Two-sided Dirac bounds for an inner electron in a screened Rf atom

In the continuum in three dimensions (ħ = c = 1, unit mass), the radial Dirac equations are G′ + κG/r = (1 + E − V)F and F′ − κF/r = (1 − E + V)G, with V = −0.759/(r(1 + 0.023r)²). This is a rounded one-electron model for Z = 104, with mc² taken as 511 keV. The less singular solution is taken at r = 0. Bound the lowest level above −1 for κ = −1 (1s1/2), κ = −2 (2p3/2) and κ = 1 (2p1/2). Errors are relative to the binding energy 1 − E.

Bounds are rounded outwards (lower ones down, upper ones up). Errors come from the printed numbers.

Eliminating F shows that Q = ∫[(G′ + κG/r)²/(1 + E − V) + (1 − E + V)G²] dr vanishes on an eigenfunction. Its denominator is positive for E > −1, as V ≤ 0. Completing the square with any guess y(r) for −F/G gives Q ≥ ∫(1 + y²)(L − E)G² dr, where L = V + (1 − y² + y′ − 2κy/r)/(1 + y²). So E ≥ inf L. Since Q falls as E rises, any G with Q < 0 at a trial energy under 1 puts a level below it (Talman's minimax). Averages are taken in G². From a simple start, and with coefficients from convex optimization, each step adds the term that does best and can be rounded and proved in interval arithmetic, with near ties going to the shorter formula. A few of the others, picked by rank, are compared with it, using unrounded and uncertified optima. The tables give L at a few radii, the lower bound's error, and the time to round and prove it. Errors are measured from the middle of a validated node count's interval.

Take κ = −1 (1s1/2). As V ≥ −0.759/r, E ≥ √(1 − 0.759²) ≥ 0.651 (11%).
1. With y = 0.46, L = V + (0.7884 + 0.92/r)/1.2116 ≥ 0.65, tightest at r = ∞.
2. Adding r/(5 + r) removes 92% of the error. That gain would be 98% as large with e^(−0.2r) and 22% with r/√(0.04 + r²). With y = 0.463 − 0.028r/(5 + r), y′ + 2y/r = 0.926/r − 0.028(15 + 2r)/(5 + r)² and L ≥ 0.6815, tightest at r ≈ 0.75 and ∞.
3. Adding r e^(−0.2r) removes 98% of the error. That gain would be 94% as large with r/(25 + r²) and 36% with r/(0.04 + r²). With y = 0.45973 − 0.027r/(5 + r) + 0.00434r e^(−0.2r), y′ + 2y/r = 0.91946/r − 0.027(15 + 2r)/(5 + r)² + 0.000868(15 − r)e^(−0.2r) and L ≥ 0.684224, tightest at r ≈ 0.32 and 1.8.
4. Adding r/√(4 + r²) removes 33% of the error. That gain would be 38% as large with r/(4 + r²) and 5.3% with r/(0.05 + r). With y = 0.45972 − 0.025r/(5 + r) + 0.005r e^(−0.2r) − 0.001895r/√(4 + r²), y′ + 2y/r = 0.91944/r − 0.025(15 + 2r)/(5 + r)² + 0.001(15 − r)e^(−0.2r) − 0.00379(6 + r²)/(4 + r²)^(3/2) and L ≥ 0.684245, tightest at r ≈ 0.51 and 2.6.
A node count gives 0.68428746 < E < 0.68428747.
step | L(0.1) | L(0.57) | L(1.3) | L(2.5) | L(5) | error | time
1 | 0.689 | 0.686 | 0.684 | 0.683 | 0.680 | 11% | 20 ms
2 | 0.7075 | 0.6819 | 0.6826 | 0.6861 | 0.6906 | 0.88% | 0.1 s
3 | 0.684375 | 0.684239 | 0.684238 | 0.684270 | 0.68534 | 0.020% | 0.2 s
4 | 0.684430 | 0.684247 | 0.684283 | 0.684246 | 0.684926 | 0.013% | 0.4 s
G = r e^(−r) has ⟨V⟩ ≈ −0.72579 and ⟨1²/(1.705 − V)⟩ ≈ 0.43068, whose sum is below −0.295, so E ≤ 0.705 (6.6%). G = r^0.65 e^(−0.755r) has ⟨V⟩ ≈ −0.8484146376 and ⟨(0.35/r + 0.755)²/(1.684288 − V)⟩ ≈ 0.5327022722, whose sum is below −0.315712, so E ≤ 0.684288 (0.00017%). The Schrödinger equation gives about 0.7447, rest mass included, which these bounds exclude even without the node count.

Take κ = −2 (2p3/2). As V ≥ −0.759/r, E ≥ √(1 − (0.759/2)²) ≥ 0.9251 (63%).
1. With y = 0.198, L = V + (0.960796 + 0.792/r)/1.039204 ≥ 0.9245, tightest at r = ∞.
2. Adding 1/(20 + r) removes 99% of the error. That gain would be 99% as large with e^(−0.05r). With y = 0.154 + 0.93/(20 + r), y′ + 4y/r = 0.616/r + 0.93(80 + 3r)/(r(20 + r)²) and L ≥ 0.95348, tightest at r ≈ 4.6.
3. Adding e^(−0.1r) removes 97% of the error. That gain would be 99% as large with r e^(−0.05r). With y = 0.144 + 1.523/(20 + r) − 0.02273e^(−0.1r), y′ + 4y/r = 0.576/r + 1.523(80 + 3r)/(r(20 + r)²) + 0.002273(r − 40)e^(−0.1r)/r and L ≥ 0.953901, tightest at r ≈ 3.5 and 9.2.
A node count gives 0.95391257 < E < 0.95391258.
step | L(2) | L(3.5) | L(6) | L(9.5) | L(20) | error | time
1 | 0.9588 | 0.9566 | 0.9539 | 0.9510 | 0.9449 | 64% | 30 ms
2 | 0.95509 | 0.95363 | 0.95359 | 0.95412 | 0.95508 | 0.94% | 0.1 s
3 | 0.953949 | 0.953901 | 0.953907 | 0.953902 | 0.954169 | 0.025% | 0.2 s
G = r² e^(−0.39r) has ⟨V⟩ ≈ −0.1193588 and ⟨0.39²/(1.95411 − V)⟩ ≈ 0.0734620, whose sum is below −0.04589, so E ≤ 0.95411 (0.43%). G = r^1.81 e^(−0.357r) has ⟨V⟩ ≈ −0.121091330 and ⟨(0.19/r + 0.357)²/(1.9539166 − V)⟩ ≈ 0.075007921, whose sum is below −0.0460834, so E ≤ 0.9539166 (0.0087%).

Take κ = 1 (2p1/2).
1. With y = −2.17 + 2.34r/(0.5 + r), y′ − 2y/r = 4.34/r − 4.68(1 + 4r)/(1 + 2r)² and L ≥ 0.9254, tightest at r ≈ 3.2.
2. Adding e^(−0.5r) removes 84% of the error. That gain would be 82% as large with r/(0.25 + r²). With y = −1.96 + 2.121r/(0.5 + r) − 0.215e^(−0.5r), y′ − 2y/r = 3.92/r − 4.242(1 + 4r)/(1 + 2r)² + 0.1075(4 + r)e^(−0.5r)/r and L ≥ 0.9365, tightest at r ≈ 1.6 and 5.3.
3. Adding e^(−5r) removes 61% of the error. That gain would be 95% as large with 1/(0.2 + r). With y = −2.2 + 2.375r/(0.5 + r) − 0.1337e^(−0.5r) + 0.16e^(−5r), y′ − 2y/r = 4.4/r − 4.75(1 + 4r)/(1 + 2r)² + 0.06685(4 + r)e^(−0.5r)/r − 0.16(2/r + 5)e^(−5r) and L ≥ 0.93782, tightest at r ≈ 0.51 and 4.9.
A node count gives 0.938668 < E < 0.938669.
step | L(0.6) | L(2.3) | L(4.4) | L(7.5) | L(10) | error | time
1 | 1.0750 | 0.9302 | 0.9279 | 0.9372 | 0.9419 | 22% | 0.2 s
2 | 0.9694 | 0.9376 | 0.9368 | 0.9382 | 0.9416 | 3.5% | 0.2 s
3 | 0.93796 | 0.93845 | 0.93792 | 0.93917 | 0.94144 | 1.4% | 0.4 s
G = r² e^(−0.5r) has ⟨V⟩ ≈ −0.159934 and ⟨(3/r − 0.5)²/(1.9435 − V)⟩ ≈ 0.103396, whose sum is below −0.0565, so E ≤ 0.9435 (7.9%). G = r^1.22 e^(−0.337r) has ⟨V⟩ ≈ −0.1798792 and ⟨(2.22/r − 0.337)²/(1.93908 − V)⟩ ≈ 0.1189553, whose sum is below −0.06092, so E ≤ 0.93908 (0.67%).

Without the node counts, the best bounds above put E(−2) − E(−1) between 137.772 and 137.803 keV, and E(1) − E(−2) between −8.23 and −7.57 keV, which fixes the sign of this spin–orbit splitting.